Ground-state bootstrap of three planar rotors with gear-like coupling

The angles φⱼ have period 2π, and nⱼ = −i ∂/∂φⱼ has no cut-off. H = n₁² + 0.5n₂² + n₃² + V, with
  V = cos φ₁ + cos φ₂ + cos φ₃ − 4 cos(φ₁ + φ₃) − 4 cos(2φ₁ + φ₂) − 4 cos(2φ₂ + φ₃).
Bound the ground energy E₀ on both sides.

Bounds are rounded outwards (lower ones down, upper ones up). Gaps and growth factors come from the printed numbers.

The ground state is invariant under (φ₁, φ₂, φ₃) → (−φ₁, −φ₂, −φ₃). For an angle θ, write i[H, θ] = 2κm with [θ, m] = i, and V′ = i[m, V]. The stationarity of m sin tθ is the recursion 2κt⟨m cos tθ m⟩ = ⟨V′ sin tθ⟩ − ½κt³⟨cos tθ⟩. For instance, at t = 1:
  θ = 2φ₁ + φ₂: κ = 4.5, m = (4n₁ + n₂)/9, V′ = (−4 sin φ₁ − sin φ₂ + 16 sin(φ₁ + φ₃) + 36 sin(2φ₁ + φ₂) + 8 sin(2φ₂ + φ₃))/9
    ⟨m cos θ m⟩ = (72 − 2⟨cos 2φ₁⟩ − 8⟨cos(φ₁ + φ₂)⟩ − 81⟨cos(2φ₁ + φ₂)⟩ + 32⟨cos(φ₁ + φ₂ − φ₃)⟩ + 8⟨cos(3φ₁ + φ₂)⟩ + 2⟨cos(2φ₁ + 2φ₂)⟩ + 16⟨cos(2φ₁ − φ₂ − φ₃)⟩ − 32⟨cos(3φ₁ + φ₂ + φ₃)⟩ − 72⟨cos(4φ₁ + 2φ₂)⟩ − 16⟨cos(2φ₁ + 3φ₂ + φ₃)⟩)/324
  θ = φ₁ + φ₃: κ = 2, m = 0.5n₁ + 0.5n₃, V′ = −0.5 sin φ₁ − 0.5 sin φ₃ + 4 sin(φ₁ + φ₃) + 4 sin(2φ₁ + φ₂) + 2 sin(2φ₂ + φ₃)
    ⟨m cos θ m⟩ = (8 − ⟨cos φ₁⟩ − ⟨cos φ₃⟩ − 4⟨cos(φ₁ + φ₃)⟩ + ⟨cos(2φ₁ + φ₃)⟩ + 8⟨cos(φ₁ + φ₂ − φ₃)⟩ + ⟨cos(φ₁ + 2φ₃)⟩ + 4⟨cos(φ₁ − 2φ₂)⟩ − 8⟨cos(2φ₁ + 2φ₃)⟩ − 8⟨cos(3φ₁ + φ₂ + φ₃)⟩ − 4⟨cos(φ₁ + 2φ₂ + 2φ₃)⟩)/16

For a real periodic F, H is the local energy ε = (H exp F)/exp F plus a positive form in the operators ∂ⱼ − ∂ⱼF. Take
  F = −0.4 cos φ₁ − 0.2 cos φ₂ − 0.5 cos φ₃ + 0.4 cos(φ₁ + φ₃) + 0.4 cos(2φ₁ + φ₂) + 0.6 cos(2φ₂ + φ₃)
  ∂₁F = 0.4 sin φ₁ − 0.4 sin(φ₁ + φ₃) − 0.8 sin(2φ₁ + φ₂)
  ∂₂F = 0.2 sin φ₂ − 0.4 sin(2φ₁ + φ₂) − 1.2 sin(2φ₂ + φ₃)
  ∂₃F = 0.5 sin φ₃ − 0.4 sin(φ₁ + φ₃) − 0.6 sin(2φ₂ + φ₃)
  ε = −1.275 + 0.8 cos φ₁ + 0.9 cos φ₂ + 0.66 cos φ₃ + 0.12 cos 2φ₁ + 0.32 cos(φ₁ + φ₂) − 3.2 cos(φ₁ + φ₃) + 0.31 cos 2φ₂ + 0.12 cos(φ₂ + φ₃) + 0.125 cos 2φ₃ − 2.2 cos(2φ₁ + φ₂) − 0.16 cos(2φ₁ + φ₃) − 0.32 cos(φ₁ + φ₂ − φ₃) − 0.2 cos(φ₁ + 2φ₃) − 0.24 cos(φ₁ − 2φ₂) − 2.2 cos(2φ₂ + φ₃) − 0.32 cos(3φ₁ + φ₂) − 0.04 cos(2φ₁ + 2φ₂) + 0.16 cos(2φ₁ + 2φ₃) − 0.24 cos(2φ₁ − φ₂ − φ₃) − 0.12 cos(3φ₂ + φ₃) − 0.3 cos(2φ₂ + 2φ₃) + 0.32 cos(3φ₁ + φ₂ + φ₃) + 0.24 cos(φ₁ + 2φ₂ + 2φ₃) + 0.36 cos(4φ₁ + 2φ₂) + 0.24 cos(2φ₁ + 3φ₂ + φ₃) + 0.54 cos(4φ₂ + 2φ₃)
A sum of squares proves ε ≥ −8.7, so E₀ ≥ −8.7.

At level L, an operator O combines products of up to L of V's exponentials, and of up to L − 1 with one nⱼ. Every state has ⟨O†O⟩ ≥ 0, and the ground state is stationary and has ⟨O†[H, O]⟩ ≥ 0 too. The least and greatest ⟨H⟩ that they allow bound E₀, by exactly checked semidefinite duals. The gap is from the lower bound to the best trial energy, relative to the zero-point energy, E₀ − min V ≈ 6.60.

L | operators | lower, from ⟨O†O⟩ alone | lower | upper | gap | seconds
1 | 16 | −7.82 | −7.57 | none | 0.11 | 0.2
2 | 110 | −6.874 | −6.839 | −2.56 | 0.0032 | 100

Trial states give E₀ ≤ −6.52 (a product state) and E₀ ≤ −6.818 (all |nⱼ| ≤ 9). With constraints left out at level 2:

restriction | lower | distance from the best trial energy grows by
no exponential multiplies an nⱼ | −6.97 | ×7.2
no product of two exponentials | −6.94 | ×5.8
no new operator uses φ₁ | −6.852 | ×1.6

The constraints bound other means too. The last two columns are uncertified.

mean of | certified at level 2, with ⟨H⟩ ≤ the trial energy | an optimum of ⟨O†O⟩ ≥ 0 at level 1 | product state
cos(2φ₁ + φ₂) | [0.613, 0.641] | 0.65 | 0.62
cos(φ₁ + φ₃) | [0.766, 0.779] | 0.78 | 0.78

Second-order perturbation theory gives −10.44, which is provably too low. The harmonic approximation min V + ½Σω, with min V ≈ −13.420 and ω ≈ 2.69, 4.58, 7.10, gives −6.235, which is provably too high.